Four bosons in a row of four wells, in one dimension

Four bosons (ħ = m = 1) move in the continuum on the whole line, in the potential v(x) = −6 exp(−(x + 3)²) − 6 exp(−(x + 1)²) − 5 exp(−(x − 1)²) − 5 exp(−(x − 3)²). They have the softened dipolar repulsion w(r) = 1/(r² + 0.5625)^(3/2). E is the lowest level, and E′ the second level.

Bounds, including those on v, orbital energies and Onsager's cost, are rounded outwards (lower ones down, upper ones up). Gaps come from the printed numbers.

Cutting the line at ±7 with Neumann conditions can only lower E, and v ≥ −0.001 outside. With one, two, three or four particles out there, their repulsion dropped and the rest bounded as below, the energy is at least −13.993 − 0.001 = −13.994, −9.793 − 2 × 0.001 = −9.795, −5.174 − 3 × 0.001 = −5.177 or −4 × 0.001 = −0.004. So a lower bound for |x| < 7 holds on the whole line, up to −13.994.

Inside the cuts, orbitals 1 to 4 have energies of at least −5.174, −4.681, −4.266, −3.782. Dropping w gives E ≥ −4 × 5.174 = −20.696.

Onsager: w is positive definite, so the four particles with countercharges 0.8, 1, 0.6 and 0.3 at −3, −1, 1 and 3 have energy ≥ 0, self-terms included. In place of their repulsion, v gains 0.8w(|x + 3|) + w(|x + 1|) + 0.6w(|x − 1|) + 0.3w(|x − 3|), at a cost of ½(4 + 0.8² + 1² + 0.6² + 0.3²)w(0) + 1.58w(2) + 0.78w(4) + 0.24w(6) ≤ 7.393. The new levels inside the cuts give E ≥ −4 × 3.582 − 7.393 = −21.721, worse than dropping w.

A preliminary trial state gives E ≤ −17.75. Bazley's inequality w ≥ P[P(w + c)⁻¹P]⁻¹P − c holds for any projection P and shift c > 0. If P keeps the orbital products with energy under the cutoff −17.75 + 6c, all others stay at or above −17.75, and a finite matrix gives the bound. Projected singly, the pairs in the orbitals (1,1,1,1), even or odd under exchange, would trade means for harmonic means:
pair | number | ⟨w⟩ | 1/⟨1/(w + 0.15)⟩ − 0.15
(1,1) even | 6 | 0.919 | 0.387
First order is about −20.696 + 6 × 0.919 ≈ −15.182. The cutoff −16.85 keeps 38 states and gives −18.075. The best trial state's main configurations in the first eight orbitals have these uncertified weights.
orbitals | energy | in that matrix's lowest state | in the best trial state
(1,1,1,3) | −3 × 5.174 − 4.266 = −19.788 | 0.5574 | 0.4318
(1,1,3,3) | −2 × 5.174 − 2 × 4.266 = −18.880 | 0.0914 | 0.1648
(1,2,2,3) | −5.174 − 2 × 4.681 − 4.266 = −18.802 | 0.0843 | 0.0963
(1,1,1,4) | −3 × 5.174 − 3.782 = −19.304 | 0.0499 | 0.0752
(1,1,4,4) | −2 × 5.174 − 2 × 3.782 = −17.912 | 0.0166 | 0.0373
(1,2,2,4) | −5.174 − 2 × 4.681 − 3.782 = −18.318 | 0.0212 | 0.0325
(1,1,1,1) | −4 × 5.174 = −20.696 | 0.0654 | 0.0315
all others | – | 0.1138 | 0.1306

Rayleigh–Ritz with walls at ±7 gives upper bounds, and gaps are relative to w's effect, 2.91.
c | cutoff | Neumann states | lower | upper | gap | time
0.15 | −16.85 | 38 | −18.08 | −17.70 | 13% | 60 ms
0.5 | −14.75 | 101 | −17.88 | −17.75 | 4.5% | 80 ms
1 | −11.75 | 326 | −17.813 | −17.784 | 1.0% | 0.15 s
2 | −5.75 | 1599 | −17.7933 | −17.7888 | 0.15% | 2.2 s
So −17.7933 ≤ E ≤ −17.7888. The trial state has ⟨Σw⟩ ≈ 1.41 and largest natural occupations 2.932, 0.600, 0.338, 0.105, with 1.14, 1.36, 0.79 and 0.71 particles nearest to x = −3, −1, 1 and 3.

The same method encloses the other states.
state | bound without w (inside the cuts) | main orbitals and weight | lower | upper | minus E
second level | −20.203 | (1,1,2,3), 15% | −17.429 | −17.416 | [0.3598, 0.3773]
third level | −19.788 | (1,1,1,4), 41% | −17.121 | −17.104 | [0.6678, 0.6893]

Other repulsions give:
w | E | E′ − E
0.1/(r² + 0.5625)^(3/2) | [−20.1839, −20.1823] | [0.5202, 0.5234]
0.25/(r² + 0.5625)^(3/2) | [−19.5358, −19.5300] | [0.4062, 0.4164]
0.5/(r² + 0.5625)^(3/2) | [−18.7366, −18.7269] | [0.3099, 0.3316]
1.5/(r² + 0.5625)^(3/2) | [−17.242, −17.228] | [0.548, 0.603]